# What squares of pair operators can't prove: 6 electrons in 6 orbitals of cyanoacetylene

Cyanoacetylene (C₃HN, SMILES C#CC#N, with its heavy atoms numbered from the left). Bond lengths in Å: C1–C2 1.20; C2–C3 1.36; C3–N 1.15. We keep 6 electrons in 6 localized RHF/6-31G orbitals, and freeze the other 20. Filled in the mean field: 1 = σ(C2–C3), 2 = π(C3–N), 3 = π(C1–C2). Empty: 4 = σ*(C2–C3), 5 = π*(C1–C2), 6 = π*(C3–N). Only the repulsion integrals that round to at least 10 millihartree in size are kept, and the mean field of the others is included in h.

H = Σ h_pq E_pq + ½ Σ (pq|rs) (E_pq E_rs − δ_qr E_ps), where E_pq = a†_p↑ a_q↑ + a†_p↓ a_q↓. It is defined by these rounded integrals, in units of 5 millihartree, with h_pq = h_qp and (pq|rs) = (qp|rs) = (rs|pq). Any others are zero.
h11 = −639, h22 = −441, h33 = −425, h44 = −397, h55 = −353, h66 = −375, h14 = 1, h23 = −25, h25 = −2, h26 = −56, h35 = 67, h36 = −5, h56 = 4
(11|11) = 147, (11|22) = 77, (11|33) = 77, (11|44) = 142, (11|55) = 81, (11|66) = 85, (22|22) = 103, (22|33) = 44, (22|44) = 79, (22|55) = 44, (22|66) = 105, (33|33) = 94, (33|44) = 81, (33|55) = 97, (33|66) = 48, (44|44) = 147, (44|55) = 85, (44|66) = 88, (55|55) = 103, (55|66) = 48, (66|66) = 111
(12|12) = 4, (13|13) = 5, (14|14) = 31, (15|15) = 5, (16|16) = 6, (24|24) = 3, (25|25) = 2, (26|26) = 31, (34|34) = 3, (35|35) = 28, (36|36) = 3, (45|45) = 6, (46|46) = 6, (56|56) = 2
(11|23) = 8, (11|26) = 24, (11|35) = −26, (11|36) = 2, (11|56) = 7, (22|14) = −15, (22|25) = 9, (22|26) = −6, (22|35) = −9, (22|36) = 9, (33|14) = 15, (33|25) = −6, (33|26) = 9, (33|35) = −2, (33|36) = −9, (33|56) = 3, (44|23) = 8, (44|26) = 24, (44|35) = −27, (44|56) = 8, (55|14) = 17, (55|25) = −7, (55|26) = 9, (55|36) = −9, (55|56) = 3, (66|14) = −17, (66|23) = 2, (66|25) = 8, (66|26) = −4, (66|35) = −11, (66|36) = 9
(12|13) = 3, (12|15) = −2, (12|16) = 5, (12|24) = −3, (12|45) = −2, (12|46) = −5, (13|15) = −5, (13|16) = 3, (13|34) = 3, (13|45) = −5, (13|46) = −3, (14|25) = −4, (14|26) = −7, (14|35) = −8, (14|36) = −6, (15|34) = −4, (15|45) = 5, (15|46) = 2, (16|24) = −4, (16|46) = −5, (23|26) = 5, (23|35) = −4, (24|46) = 4, (25|26) = −2, (25|36) = 2, (26|35) = −3, (26|56) = 5, (34|45) = −4, (35|56) = −5, (45|46) = 2

Proved bounds are rounded outwards, and gaps and percentages come from the printed numbers. Means, estimates and other approximate numbers below are rounded one at a time, so a list of them can miss its exact total in the last digit, and one that shows as zero may just be small.

A lower bound L on the lowest energy E of 6 electrons is proved by writing H − L as a sum of squares |A|² = A†A, plus terms that vanish for 6 electrons. Suppose that each A is a linear combination of annihilators and products of two annihilators, or is the adjoint of one. These are the D and Q conditions on the two-electron density matrix. How high can L be? It can't exceed the mean of H under any linear rule for taking means that gives 1 the mean 1, those vanishing terms the mean 0, and each such square a nonnegative mean, even if no state has those means. The aim is to build such a rule by hand, with as low an energy as possible, and then to find a square of another type that rules it out.

## How pairs couple

The mean-field determinant Φ = |222000⟩ has the energy −2·639 − 2·441 − 2·425 + 147 + 103 + 94 + 4·77 + 4·77 + 4·44 − 2·4 − 2·5 = −1892. Let P_pp = a_p↓ a_p↑ and P_pq = a_q↓ a_p↑ + a_p↓ a_q↑ remove singlet pairs, and let R_pq = (√2 a_q↑ a_p↑, a_q↓ a_p↑ + a_q↑ a_p↓, √2 a_q↓ a_p↓) remove a triplet pair. Write P12 for P_pq with p = 1 and q = 2, and so on. Each of these operators with p ≠ q is √2 times a normalized one.

H moves a normalized pair from the filled orbitals i, j to the empty orbitals a, b with the amplitude (ia|jb) + (ib|ja) for a singlet and (ia|jb) − (ib|ja) for a triplet, except that each doubly occupied orbital brings a factor 1/√2. Where that factor occurs once, we use 0.7, which keeps the numbers rational and just shrinks that excitation by 1%.

| singlet from | to 44 | to 45 | to 46 | to 55 | to 56 | to 66 |
| --- | --- | --- | --- | --- | --- | --- |
| 11 | 31 | 0 | 0 | 5 | 0 | 6 |
| 12 | 0 | −4 | −11 | 0 | 0 | 0 |
| 13 | 0 | −12 | −6 | 0 | 0 | 0 |
| 22 | 3 | 0 | 0 | 2 | −2.8 | 31 |
| 23 | 0 | 0 | 0 | 0 | −1 | 0 |
| 33 | 3 | 0 | 0 | 28 | 0 | 3 |

| triplet from | to 45 | to 46 | to 56 |
| --- | --- | --- | --- |
| 12 | −4 | −3 | 0 |
| 13 | −4 | −6 | 0 |
| 23 | 0 | 0 | 5 |

## A density matrix that no state has

In a real state, each excitation with the amplitude t has to be paid for with a probability t² of being excited. But pair operators can't tell whether several excitations share the same probability. Choose some filled orbitals and as many empty ones, and let Ω be Φ with all the electrons of the first moved into the second. Match the pairs in the first set one-to-one with those in the second, singlets with singlets and triplets with triplets, and let χ be the sum of those pair excitations of Φ, each with the sign that lowers the energy. Then take means with
ρ = (|Φ⟩⟨Φ| + t |χ⟩⟨Φ| + t |Φ⟩⟨χ| + t² |Ω⟩⟨Ω|)/(1 + t²).
With two or more orbitals in each set, this isn't a positive operator. But if A removes two electrons, with the vectors of coefficients x on the chosen filled pairs and y on the chosen empty ones, then |AΦ| ≥ |x|, |AΩ| ≥ |y| and |⟨Aχ|AΦ⟩| ≤ |x||y|. So the mean of |A|² is at least (|x| − t|y|)²/(1 + t²) ≥ 0. The same holds if A adds two, with x and y exchanged, and operators that add or remove one electron don't see χ at all. With v = −⟨χ|H|Φ⟩, which is the sum of the sizes of the matched amplitudes with each triplet counted three times, and Δ for the energy of Ω above Φ, the mean of H lies (2tv − t²Δ)/(1 + t²) below that in Φ. The best t makes this √(Δ²/4 + v²) − Δ/2. Of the choices that empty just one orbital, the table has only the main ones.

| emptied | filled | v for the best matching | Δ | lowering |
| --- | --- | --- | --- | --- |
| 1 | 4 | 31 | 514 | 1.86 |
| 2 | 6 | 31 | 178 | 5.24 |
| 3 | 5 | 28 | 165 | 4.62 |
| 12 | 45 | 31 + 4 + 2 + 3·4 = 49 | 864 | 2.77 |
| 12 | 46 | 31 + 11 + 31 + 3·3 = 82 | 694 | 9.56 |
| 12 | 56 | 5 + 31 = 36 | 600 | 2.15 |
| 13 | 45 | 31 + 12 + 28 + 3·4 = 83 | 673 | 10.09 |
| 13 | 46 | 31 + 6 + 3 + 3·6 = 58 | 835 | 4.01 |
| 13 | 56 | 6 + 28 = 34 | 589 | 1.96 |
| 23 | 45 | 3 + 28 = 31 | 659 | 1.46 |
| 23 | 46 | 31 + 3 = 34 | 649 | 1.78 |
| 23 | 56 | 31 + 1 + 28 + 3·5 = 75 | 349 | 15.43 |
| 123 | 456 | 31 + 11 + 12 + 31 + 1 + 28 + 3·4 + 3·6 + 3·5 = 159 | 859 | 28.49 |

The best choice has Ω = |000222⟩ and
χ = (−P44†P11 + 0.5 P46†P12 + 0.5 P45†P13 − P66†P22 + 0.5 P56†P23 − P55†P33 + 0.5 R45†·R12 + 0.5 R46†·R13 − 0.5 R56†·R23) Φ.
The best t is the unrounded lowering divided by v, so take t = 0.18. The mean of H is then −1892 − 29.4084/1.0324 ≤ −1920.48, and no proof from these squares can give a higher L.

For comparison, diagonalizing gives E ≈ −1906.19, and solving the semidefinite program shows that the best such proof gives L ≈ −1936.12 (both computed, not proved). So the true correlation energy is about 14.19, these squares allow 44.12, and ρ accounts for 48% of the difference.

## Looking for a square that it makes negative

The flaw in ρ is that one rare event, Ω, supports many excitations at once. An operator that undoes one electron's excitation can see that, because it meets every pair excitation that this electron is part of. So try squares of A + Σ c B, where A is E_ia, or the spin vector S_ia = ½ a_i† σ a_a with σ the Pauli matrices, and each B is an excitation E_bj or S_bj. Here i and j are among the orbitals that Ω empties, and a and b among those that it fills. Leaving out the factor 1/(1 + t²), the mean of |E_ia|² is 2t², from Ω, that of |E_bj|² is 2, from Φ, and that of E_ia†E_bj is t m, where m = ⟨χ|E_ai E_bj|Φ⟩. Different B have no cross terms. The best coefficients are therefore c = −t m/2, and leave (2 − Σ m²/2) t². For spin vectors, with m = ⟨χ|S_ai·S_bj|Φ⟩, each 2 becomes 1.5.

| A | m | lowest mean, divided by t² |
| --- | --- | --- |
| E14 | −2 with E41, 3 with E52, 1 with E62, 1 with E53, 3 with E63 | −10.00 |
| E15 | −3 with E42, 1 with E43 | −3.00 |
| E16 | 1 with E42, −3 with E43 | −3.00 |
| E24 | −3 with E51, 1 with E61 | −3.00 |
| E25 | 3 with E41, −2 with E63 | −4.50 |
| E26 | 1 with E41, −2 with E62, 4 with E53 | −8.50 |
| E34 | 1 with E51, −3 with E61 | −3.00 |
| E35 | 1 with E41, 4 with E62, −2 with E53 | −8.50 |
| E36 | 3 with E41, −2 with E52 | −4.50 |
| S14 | 1.5 with S41, 0.75 with S52, −0.75 with S62, −0.75 with S53, 0.75 with S63 | −1.50 |
| S15 | −0.75 with S42, −0.75 with S43 | 0.75 |
| S16 | −0.75 with S42, −0.75 with S43 | 0.75 |
| S24 | −0.75 with S51, −0.75 with S61 | 0.75 |
| S25 | 0.75 with S41, −1.5 with S63 | −0.38 |
| S26 | −0.75 with S41, 1.5 with S62 | −0.38 |
| S34 | −0.75 with S51, −0.75 with S61 | 0.75 |
| S35 | −0.75 with S41, 1.5 with S53 | −0.38 |
| S36 | 0.75 with S41, −1.5 with S52 | −0.38 |

So ρ fails the G condition. Take the square |E14 + 0.18 E41 − 0.27 E52 − 0.09 E62 − 0.09 E53 − 0.27 E63|². Its values in Φ, between Φ and χ, and in Ω are 0.3888, −2.16 and 2, so its mean is
(0.3888 − 4.32 t + 2 t²)/(1 + t²) ≈ −0.31.
A square can't have a negative mean in any state, so no state, pure or mixed, has the one- and two-electron density matrices of ρ.

## What such squares add to the proof

A square can raise L only if it is negative under every rule that reaches L, and it stays useful in a tight proof only if it is nearly zero in the true ground state. These can pull apart, so beside each of the most negative ones, up to five in all, try the same operators with the coefficients that make it smallest in the ground state. The last column is the rise in the best L when that one square is allowed too (computed, not proved).

| operator to square | mean with ρ | mean in the ground state | rise in L |
| --- | --- | --- | --- |
| E14 + 0.18 E41 − 0.27 E52 − 0.09 E62 − 0.09 E53 − 0.27 E63 | −0.314 | 0.280 | 0.04 |
| E14 + 0.06 E41 − 0.02 E52 − 0.02 E62 − 0.02 E53 − 0.03 E63 | −0.034 | 0.000 | 0.00 |
| E25 − 0.27 E41 + 0.18 E63 | −0.141 | 0.163 | 0.00 |
| E25 − 0.02 E41 + 0.05 E63 | 0.013 | 0.005 | 0.00 |
| E26 − 0.09 E41 + 0.18 E62 − 0.36 E53 | −0.267 | 0.236 | 0.00 |
| E26 − 0.02 E41 + 0.18 E62 − 0.02 E53 | −0.033 | 0.003 | 0.00 |
| E35 − 0.09 E41 − 0.36 E62 + 0.18 E53 | −0.267 | 0.233 | 0.00 |
| E35 − 0.02 E41 − 0.02 E62 + 0.17 E53 | −0.033 | 0.002 | 0.00 |
| E36 − 0.27 E41 + 0.18 E52 | −0.141 | 0.154 | 0.00 |
| E36 − 0.02 E41 + 0.05 E52 | 0.013 | 0.003 | 0.00 |

## Result

It is proved that squares of pair operators alone can't give a bound above −1920.48 for this Hamiltonian, which is about 71 millihartree below the computed E. With all the squares in the last table they would give about −1936.08, and with every square of a one-electron operator (the full G condition) about −1907.60.

# The same method for 6 electrons in 6 orbitals of cyanoacetylene with its C2–C3 bond stretched to 1.85 Å

Cyanoacetylene (C₃HN, SMILES C#CC#N, with its heavy atoms numbered from the left), with its C2–C3 bond stretched from 1.37 to 1.85 Å. Bond lengths in Å: C1–C2 1.20; C3–N 1.15. We keep 6 electrons in 6 localized RHF/6-31G orbitals, and freeze the other 20. Filled in the mean field: 1 = σ(C2–C3), 2 = π(C3–N), 3 = π(C1–C2). Empty: 4 = σ*(C2–C3), 5 = π*(C1–C2), 6 = π*(C3–N). Only the repulsion integrals that round to at least 10 millihartree in size are kept, and the mean field of the others is included in h.

H = Σ h_pq E_pq + ½ Σ (pq|rs) (E_pq E_rs − δ_qr E_ps), where E_pq = a†_p↑ a_q↑ + a†_p↓ a_q↓. It is defined by these rounded integrals, in units of 5 millihartree, with h_pq = h_qp and (pq|rs) = (qp|rs) = (rs|pq). Any others are zero.
h11 = −529, h22 = −412, h33 = −389, h44 = −434, h55 = −323, h66 = −348, h14 = 3, h23 = −11, h26 = −44, h35 = 52, h36 = −2, h56 = 5
(11|11) = 118, (11|22) = 69, (11|33) = 67, (11|44) = 119, (11|55) = 70, (11|66) = 76, (22|22) = 104, (22|33) = 35, (22|44) = 70, (22|55) = 36, (22|66) = 106, (33|33) = 96, (33|44) = 73, (33|55) = 97, (33|66) = 38, (44|44) = 127, (44|55) = 77, (44|66) = 77, (55|55) = 103, (55|66) = 39, (66|66) = 111
(12|12) = 4, (13|13) = 3, (14|14) = 34, (15|15) = 5, (16|16) = 6, (24|24) = 3, (26|26) = 32, (34|34) = 3, (35|35) = 29, (45|45) = 5, (46|46) = 5
(11|14) = −3, (11|23) = 3, (11|26) = 21, (11|35) = −21, (11|56) = 2, (22|14) = −18, (22|25) = 4, (22|26) = −7, (22|35) = −7, (22|36) = 4, (33|14) = 18, (33|25) = −3, (33|26) = 7, (33|36) = −5, (33|56) = 2, (44|14) = 2, (44|23) = 3, (44|26) = 21, (44|35) = −24, (44|56) = 3, (55|14) = 20, (55|25) = −3, (55|26) = 7, (55|36) = −5, (55|56) = 2, (66|14) = −21, (66|25) = 4, (66|26) = −5, (66|35) = −8, (66|36) = 4
(12|16) = 4, (12|24) = −3, (12|46) = −4, (13|15) = −4, (13|34) = 3, (13|45) = −4, (14|25) = −2, (14|26) = −8, (14|35) = −8, (14|36) = −3, (15|34) = −3, (15|45) = 5, (16|24) = −4, (16|46) = −5, (23|26) = 2, (23|35) = −2, (24|46) = 4, (26|35) = −2, (26|56) = 2, (34|45) = −4, (35|56) = −2

A lower bound L on the lowest energy E of 6 electrons is proved by writing H − L as a sum of squares |A|² = A†A, plus terms that vanish for 6 electrons. Suppose that each A is a linear combination of annihilators and products of two annihilators, or is the adjoint of one.

## How pairs couple

The mean-field determinant Φ = |222000⟩ has the energy −2·529 − 2·412 − 2·389 + 118 + 104 + 96 + 4·69 + 4·67 + 4·35 − 2·4 − 2·3 = −1672.

| singlet from | to 44 | to 45 | to 46 | to 55 | to 56 | to 66 |
| --- | --- | --- | --- | --- | --- | --- |
| 11 | 34 | 0 | 0 | 5 | 0 | 6 |
| 12 | 0 | −2 | −12 | 0 | 0 | 0 |
| 13 | 0 | −11 | −3 | 0 | 0 | 0 |
| 22 | 3 | 0 | 0 | 0 | 0 | 32 |
| 23 | 0 | 0 | 0 | 0 | −2 | 0 |
| 33 | 3 | 0 | 0 | 29 | 0 | 0 |

| triplet from | to 45 | to 46 | to 56 |
| --- | --- | --- | --- |
| 12 | −2 | −4 | 0 |
| 13 | −5 | −3 | 0 |
| 23 | 0 | 0 | 2 |

## A density matrix that no state has

Of the choices that empty just one orbital, the table has only the main ones.

| emptied | filled | v for the best matching | Δ | lowering |
| --- | --- | --- | --- | --- |
| 1 | 4 | 34 | 229 | 4.94 |
| 2 | 6 | 32 | 171 | 5.79 |
| 3 | 5 | 29 | 151 | 5.38 |
| 12 | 45 | 34 + 2 + 3·2 = 42 | 620 | 2.83 |
| 12 | 46 | 34 + 12 + 32 + 3·4 = 90 | 400 | 19.32 |
| 12 | 56 | 5 + 32 = 37 | 500 | 2.72 |
| 13 | 45 | 34 + 11 + 29 + 3·5 = 89 | 384 | 19.62 |
| 13 | 46 | 34 + 3 + 3·3 = 46 | 558 | 3.77 |
| 13 | 56 | 6 + 29 = 35 | 484 | 2.52 |
| 23 | 45 | 3 + 29 = 32 | 424 | 2.40 |
| 23 | 46 | 32 + 3 = 35 | 404 | 3.01 |
| 23 | 56 | 32 + 2 + 29 + 3·2 = 69 | 322 | 14.16 |
| 123 | 456 | 34 + 12 + 11 + 32 + 2 + 29 + 3·4 + 3·5 + 3·2 = 153 | 555 | 39.38 |

The best choice has Ω = |000222⟩ and
χ = (−P44†P11 + 0.5 P46†P12 + 0.5 P45†P13 − P66†P22 + 0.5 P56†P23 − P55†P33 + 0.5 R46†·R12 + 0.5 R45†·R13 − 0.5 R56†·R23) Φ.
The best t is the unrounded lowering divided by v, so take t = 0.26. The mean of H is then −1672 − 42.042/1.0676 ≤ −1711.37, and no proof from these squares can give a higher L.

For comparison, diagonalizing gives E ≈ −1690.06, and solving the semidefinite program shows that the best such proof gives L ≈ −1784.50 (both computed, not proved). So the true correlation energy is about 18.06, these squares allow 112.50, and ρ accounts for 23% of the difference.

## Looking for a square that it makes negative

| A | m | lowest mean, divided by t² |
| --- | --- | --- |
| E14 | −2 with E41, 4 with E62, 4 with E53 | −16.00 |
| E26 | 4 with E41, −2 with E62, 4 with E53 | −16.00 |
| E35 | 4 with E41, 4 with E62, −2 with E53 | −16.00 |

The lowest mean is exactly zero for the other choices of A, which are E15, E16, E24, E25, E34, E36, S14, S15, S16, S24, S25, S26, S34, S35 and S36.

So ρ fails the G condition. Take the square |E14 + 0.26 E41 − 0.52 E62 − 0.52 E53|². Its values in Φ, between Φ and χ, and in Ω are 1.2168, −4.68 and 2, so its mean is
(1.2168 − 9.36 t + 2 t²)/(1 + t²) ≈ −1.0.
A square can't have a negative mean in any state, so no state, pure or mixed, has the one- and two-electron density matrices of ρ.

## What such squares add to the proof

The last column is the rise in the best L when that one square is allowed too (computed, not proved).

| operator to square | mean with ρ | mean in the ground state | rise in L |
| --- | --- | --- | --- |
| E14 + 0.26 E41 − 0.52 E62 − 0.52 E53 | −1.013 | 0.943 | 0.00 |
| E14 + 0.14 E41 − 0.03 E62 − 0.04 E53 | −0.105 | 0.002 | 0.00 |
| E26 − 0.52 E41 + 0.26 E62 − 0.52 E53 | −1.013 | 0.968 | 0.00 |
| E26 − 0.03 E41 + 0.18 E62 − 0.01 E53 | −0.064 | 0.001 | 0.00 |
| E35 − 0.52 E41 − 0.52 E62 + 0.26 E53 | −1.013 | 0.960 | 0.00 |
| E35 − 0.03 E41 − 0.01 E62 + 0.18 E53 | −0.064 | 0.001 | 0.00 |

To these digits, none of these squares raises L by itself.

## Result

It is proved that squares of pair operators alone can't give a bound above −1711.37 for this Hamiltonian, which is about 107 millihartree below the computed E. With all the squares in the last table they would give about −1784.50, and with every square of a one-electron operator (the full G condition) about −1691.70.

# The same method for 6 electrons in 6 orbitals of cyanoacetylene with its C2–C3 bond stretched to 2.60 Å

Cyanoacetylene (C₃HN, SMILES C#CC#N, with its heavy atoms numbered from the left), with its C2–C3 bond stretched from 1.37 to 2.60 Å. Bond lengths in Å: C1–C2 1.20; C3–N 1.15. We keep 6 electrons in 6 localized RHF/6-31G orbitals, and freeze the other 20. Filled in the mean field: 1 = σ(C2–C3), 2 = π(C3–N), 3 = π(C1–C2). Empty: 4 = σ*(C2–C3), 5 = π*(C1–C2), 6 = π*(C3–N).

H = Σ h_pq E_pq + ½ Σ (pq|rs) (E_pq E_rs − δ_qr E_ps), where E_pq = a†_p↑ a_q↑ + a†_p↓ a_q↓. It is defined by these rounded integrals, in units of 5 millihartree, with h_pq = h_qp and (pq|rs) = (qp|rs) = (rs|pq). Any others are zero.
h11 = −438, h22 = −384, h33 = −357, h44 = −412, h55 = −290, h66 = −318, h14 = 7, h23 = −2, h25 = −1, h26 = −33, h35 = 39, h56 = 1
(11|11) = 95, (11|22) = 63, (11|33) = 56, (11|44) = 96, (11|55) = 58, (11|66) = 69, (22|22) = 105, (22|33) = 28, (22|44) = 60, (22|55) = 28, (22|66) = 106, (33|33) = 97, (33|44) = 67, (33|55) = 98, (33|66) = 29, (44|44) = 105, (44|55) = 70, (44|66) = 66, (55|55) = 103, (55|66) = 30, (66|66) = 111
(12|12) = 4, (13|13) = 2, (14|14) = 36, (15|15) = 3, (16|16) = 6, (24|24) = 2, (26|26) = 32, (34|34) = 3, (35|35) = 29, (45|45) = 5, (46|46) = 4
(11|14) = −7, (11|23) = 1, (11|26) = 18, (11|35) = −15, (11|56) = 1, (22|14) = −21, (22|25) = 1, (22|26) = −8, (22|35) = −5, (22|36) = 1, (33|14) = 21, (33|25) = −1, (33|26) = 4, (33|35) = −1, (33|36) = −2, (33|56) = 1, (44|14) = 6, (44|26) = 15, (44|35) = −21, (44|56) = 1, (55|14) = 23, (55|25) = −1, (55|26) = 5, (55|36) = −2, (55|56) = 1, (66|14) = −25, (66|25) = 1, (66|26) = −4, (66|35) = −5, (66|36) = 1
(12|16) = 5, (12|24) = −3, (12|46) = −4, (13|15) = −2, (13|16) = 1, (13|34) = 2, (13|45) = −3, (14|25) = −1, (14|26) = −9, (14|35) = −9, (14|36) = −1, (15|34) = −3, (15|45) = 4, (16|24) = −3, (16|46) = −5, (24|46) = 3, (26|35) = −1, (26|56) = 1, (34|45) = −4, (35|56) = −1

A lower bound L on the lowest energy E of 6 electrons is proved by writing H − L as a sum of squares |A|² = A†A, plus terms that vanish for 6 electrons. Suppose that each A is a linear combination of annihilators and products of two annihilators, or is the adjoint of one.

## How pairs couple

The mean-field determinant Φ = |222000⟩ has the energy −2·438 − 2·384 − 2·357 + 95 + 105 + 97 + 4·63 + 4·56 + 4·28 − 2·4 − 2·2 = −1485.

| singlet from | to 44 | to 45 | to 46 | to 55 | to 56 | to 66 |
| --- | --- | --- | --- | --- | --- | --- |
| 11 | 36 | 0 | 0 | 3 | 0 | 6 |
| 12 | 0 | −1 | −12 | 0 | 0 | 0 |
| 13 | 0 | −12 | −1 | 0 | 0 | 0 |
| 22 | 2 | 0 | 0 | 0 | 0 | 32 |
| 23 | 0 | 0 | 0 | 0 | −1 | 0 |
| 33 | 3 | 0 | 0 | 29 | 0 | 0 |

| triplet from | to 45 | to 46 | to 56 |
| --- | --- | --- | --- |
| 12 | −1 | −6 | 0 |
| 13 | −6 | −1 | 0 |
| 23 | 0 | 0 | 1 |

## A density matrix that no state has

Of the choices that empty just one orbital, the table has only the main ones.

| emptied | filled | v for the best matching | Δ | lowering |
| --- | --- | --- | --- | --- |
| 1 | 4 | 36 | 96 | 12.00 |
| 2 | 6 | 32 | 162 | 6.09 |
| 3 | 5 | 29 | 146 | 5.55 |
| 12 | 45 | 36 + 1 + 3·1 = 40 | 538 | 2.96 |
| 12 | 46 | 36 + 12 + 32 + 3·6 = 98 | 258 | 33.00 |
| 12 | 56 | 3 + 32 = 35 | 436 | 2.79 |
| 13 | 45 | 36 + 12 + 29 + 3·6 = 95 | 244 | 32.63 |
| 13 | 46 | 36 + 1 + 3·1 = 40 | 430 | 3.69 |
| 13 | 56 | 6 + 29 = 35 | 412 | 2.95 |
| 23 | 45 | 2 + 29 = 31 | 316 | 3.01 |
| 23 | 46 | 32 + 3 = 35 | 292 | 4.14 |
| 23 | 56 | 32 + 1 + 29 + 3·1 = 65 | 312 | 13.00 |
| 123 | 456 | 36 + 12 + 12 + 32 + 1 + 29 + 3·6 + 3·6 + 3·1 = 161 | 410 | 55.66 |

The best choice has Ω = |000222⟩ and
χ = (−P44†P11 + 0.5 P46†P12 + 0.5 P45†P13 − P66†P22 + 0.5 P56†P23 − P55†P33 + 0.5 R46†·R12 + 0.5 R45†·R13 − 0.5 R56†·R23) Φ.
The best t is the unrounded lowering divided by v, so take t = 0.35. The mean of H is then −1485 − 62.475/1.1225 ≤ −1540.65, and no proof from these squares can give a higher L.

For comparison, diagonalizing gives E ≈ −1511.60, and solving the semidefinite program shows that the best such proof gives L ≈ −1680.52 (both computed, not proved). So the true correlation energy is about 26.60, these squares allow 195.52, and ρ accounts for 17% of the difference.

## Looking for a square that it makes negative

| A | m | lowest mean, divided by t² |
| --- | --- | --- |
| E14 | −2 with E41, 4 with E62, 4 with E53 | −16.00 |
| E26 | 4 with E41, −2 with E62, 4 with E53 | −16.00 |
| E35 | 4 with E41, 4 with E62, −2 with E53 | −16.00 |

The lowest mean is exactly zero for the other choices of A, which are E15, E16, E24, E25, E34, E36, S14, S15, S16, S24, S25, S26, S34, S35 and S36.

So ρ fails the G condition. Take the square |E14 + 0.35 E41 − 0.7 E62 − 0.7 E53|². Its values in Φ, between Φ and χ, and in Ω are 2.205, −6.3 and 2, so its mean is
(2.205 − 12.6 t + 2 t²)/(1 + t²) ≈ −1.7.
A square can't have a negative mean in any state, so no state, pure or mixed, has the one- and two-electron density matrices of ρ.

## What such squares add to the proof

The last column is the rise in the best L when that one square is allowed too (computed, not proved).

| operator to square | mean with ρ | mean in the ground state | rise in L |
| --- | --- | --- | --- |
| E14 + 0.35 E41 − 0.7 E62 − 0.7 E53 | −1.746 | 1.705 | 0.00 |
| E14 + 0.34 E41 − 0.03 E62 − 0.03 E53 | −0.146 | 0.014 | 0.00 |
| E26 − 0.7 E41 + 0.35 E62 − 0.7 E53 | −1.746 | 1.702 | 0.00 |
| E26 − 0.04 E41 + 0.19 E62 − 0.01 E53 | −0.076 | 0.004 | 0.00 |
| E35 − 0.7 E41 − 0.7 E62 + 0.35 E53 | −1.746 | 1.704 | 0.00 |
| E35 − 0.04 E41 − 0.01 E62 + 0.19 E53 | −0.076 | 0.002 | 0.00 |

To these digits, none of these squares raises L by itself.

## Result

It is proved that squares of pair operators alone can't give a bound above −1540.65 for this Hamiltonian, which is about 145 millihartree below the computed E. With all the squares in the last table they would give about −1680.52, and with every square of a one-electron operator (the full G condition) about −1513.87.